Free energy of the lattice gas with at most two particles to a bond on the CdSO₄ net

The infinite CdSO₄ net has sites A and B in each cell (x,y,z). The bonds are A–A(0,1,0), A–B, A–B(0,0,−1), B–B(1,0,0) and their translates, where a bare letter means cell 0. Each site holds n = 0 to 2 particles, and cᵢⱼ is 1 if nᵢ + nⱼ > 2 and otherwise 0. The Boltzmann weight has a factor (1 − cᵢⱼ) for each bond and (1/2)^nᵢ for each site. Z sums these weights on a box of N sites with free boundaries. Bound p = lim (ln Z)/N, which is −βf per site.

Bounds are rounded outwards (lower ones down, upper ones up). Gaps and percentages come from the printed numbers, unless stated otherwise.

Give the states 0, 1, 2 independent probabilities (2/3, 1/3, 0) on every site, which breaks no exclusion. By Gibbs–Bogoliubov, p is at least any state's entropy plus its mean log weight, here 0.6365 + (1/3) ln(1/2), so p ≥ 0.4054.

Order the sites by z, then y, then x, then letter, and write the weight as a product of one factor W per site, which depends on that site and on a few earlier ones, its shield. Summing over the last site turns its W into a number R(shield), and so on backwards, so each site multiplies Z by between min R and max R. Moving a positive factor from some sites in one W to their translates in another leaves p unchanged, and can make R more even. Each site is numbered 0, and its shield 1, 2, … is the first k of its list.
A: A(0,−1,0), B(0,0,−1), B(−1,0,0), B(0,1,−1), B(0,2,−1), B(0,−1,0), A(1,−1,0), B(1,0,−1), B(0,3,−1)
B: A, B(−1,0,0), B(0,−1,0), A(1,−1,0), B(1,0,−1), B(1,−1,0), B(1,1,−1), B(0,−2,0), A(2,−1,0)
States that break an exclusion within the shield cannot occur, and are left out.

With nothing moved, only the sites that interact with site 0 matter.
A: W = (1 − c₀₁)(1 − c₀₂) · (1/2)^n₀, so R(00) = 1 + 1/2 + 1/4 = 7/4, R(01) = R(10) = R(11) = 1 + 1/2 = 3/2, and otherwise R = 1.
B: W = (1 − c₀₁)(1 − c₀₂) · (1/2)^n₀, so R(00) = 1 + 1/2 + 1/4 = 7/4, R(01) = R(10) = R(11) = 1 + 1/2 = 3/2, and otherwise R = 1.
Hence 1 × 1 ≤ e^(2p) ≤ 7/4 × 7/4, and 0.000 ≤ p ≤ 0.560.

At k = 2, move factors from 1 of A to 0 of A; 2 of A to 0 of B; 1 of B to 0 of A and 2 of B to 0 of B.
A: W = (1 − c₀₁)(1 − c₀₂) · (1/2)^n₀ · (15/16)^(2n₀² − n₁² − n₂²), so R(00) = 1 + 0.4395 + 0.1492 ≈ 1.589, R(01) = R(10) = 1.06667 + 0.46875 ≈ 1.535, R(02) = R(20) = 1.295, R(11) = 1.138 + 0.500 = 1.638, R(12) = R(21) = 1.381, R(22) = 1.676.
B: W = (1 − c₀₁)(1 − c₀₂) · (1/2)^n₀ · (15/16)^(2n₀² − n₁² − n₂²), so R(00) = 1 + 0.4395 + 0.1492 ≈ 1.589, R(01) = R(10) = 1.06667 + 0.46875 ≈ 1.535, R(02) = R(20) = 1.295, R(11) = 1.138 + 0.500 = 1.638, R(12) = R(21) = 1.381, R(22) = 1.676.
Hence, rounding outwards, 1.294 × 1.294 ≤ e^(2p) ≤ 1.676 × 1.676, and 0.257 ≤ p ≤ 0.517.

At k = 3, move factors from 1 of A to 0 of A; 2 of A to 0 of B; 1 of B to 0 of A; 2 of B to 0 of B and 1,2 of B to 0,3 of A.
A: W = (1 − c₀₁)(1 − c₀₂) · (1/2)^n₀ · (14/15)^(n₀² − n₁² − n₂²) · (9/10)^(n₀²) · (15/13)^(n₀n₃) · (5/6)^c₀₃. The 27 sums run from R(020) = 1.318 to R(220) = 1.737.
B: W = (1 − c₀₁)(1 − c₀₂) · (1/2)^n₀ · (14/15)^(n₀²) · (10/9)^(−n₀² + n₁² + n₂²) · (13/15)^(n₁n₂) · (6/5)^c₁₂. The 27 sums run from R(110) = 1.070 + 0.449 = 1.519 to R(010) = 1.111 + 0.467 = 1.578.
Hence, rounding outwards, 1.317 × 1.519 ≤ e^(2p) ≤ 1.737 × 1.578, and 0.346 ≤ p ≤ 0.505.

Next, arbitrary moved factors are optimized for each side separately, the lower one by a local search. The upper bound is then the Markov entropy decomposition, which replaces the entropy per site by that of a site given its shield. Gaps are relative to Δ ≈ 0.439, the midpoint of the best bounds.
k | shield states | p ≥ | p ≤ | gap/Δ | time
2 | 18 | 0.431 | 0.475 | 10% | 0.2 s
3 | 54 | 0.434 | 0.455 | 4.8% | 0.3 s
4 | 162 | 0.4372 | 0.4405 | 0.75% | 0.4 s
5 | 486 | 0.4382 | 0.4403 | 0.48% | 0.7 s
6 | 864 | 0.4382 | 0.4398 | 0.36% | 0.9 s
7 | 2,592 | 0.4382 | 0.4397 | 0.34% | 2 s
8 | 6,318 | 0.43845 | 0.43937 | 0.21% | 9 s
9 | 18,954 | 0.43856 | 0.43913 | 0.13% | 46 s

Adding B(0,1,−1) for A and A(1,−1,0) for B at k = 4 divides the gap by 6.4. The Bethe approximation, 0.43877, is not excluded by the bounds. At k = 5, the upper bound is 0.560 with nothing moved, 0.4745 with one-site factors, 0.4405 with pairs and 0.4403 with triples, as with all factors. Leaving one site that doesn't interact with site 0 out of a k = 5 shield raises the unrounded upper bound by these shares of Δ: for A, B(−1,0,0) 3.3%, B(0,1,−1) 3.1%, B(0,2,−1) 0.0013%; for B, B(0,−1,0) 0.014%, A(1,−1,0) 0.024%, B(1,0,−1) 0.019%.

The local distribution that attains the k = 9 upper bound has, uncertified, ⟨nᵢ⟩ = 0.349, against 0.333 in the product state. With the weight (1/2)^(nᵢ) changed to w^(nᵢ), w = 10/21 gives p ≤ 0.42235 and w = 21/40 gives p ≤ 0.45639. As p is convex in ln w, with slope ⟨nᵢ⟩, chords to p ≥ 0.43856 prove 0.332 ≤ ⟨nᵢ⟩ ≤ 0.366, averaged over sites. For the entropy s = p − ⟨nᵢ⟩ ln(1/2) that means 0.668 ≤ s ≤ 0.693, out of ln 3 = 1.099.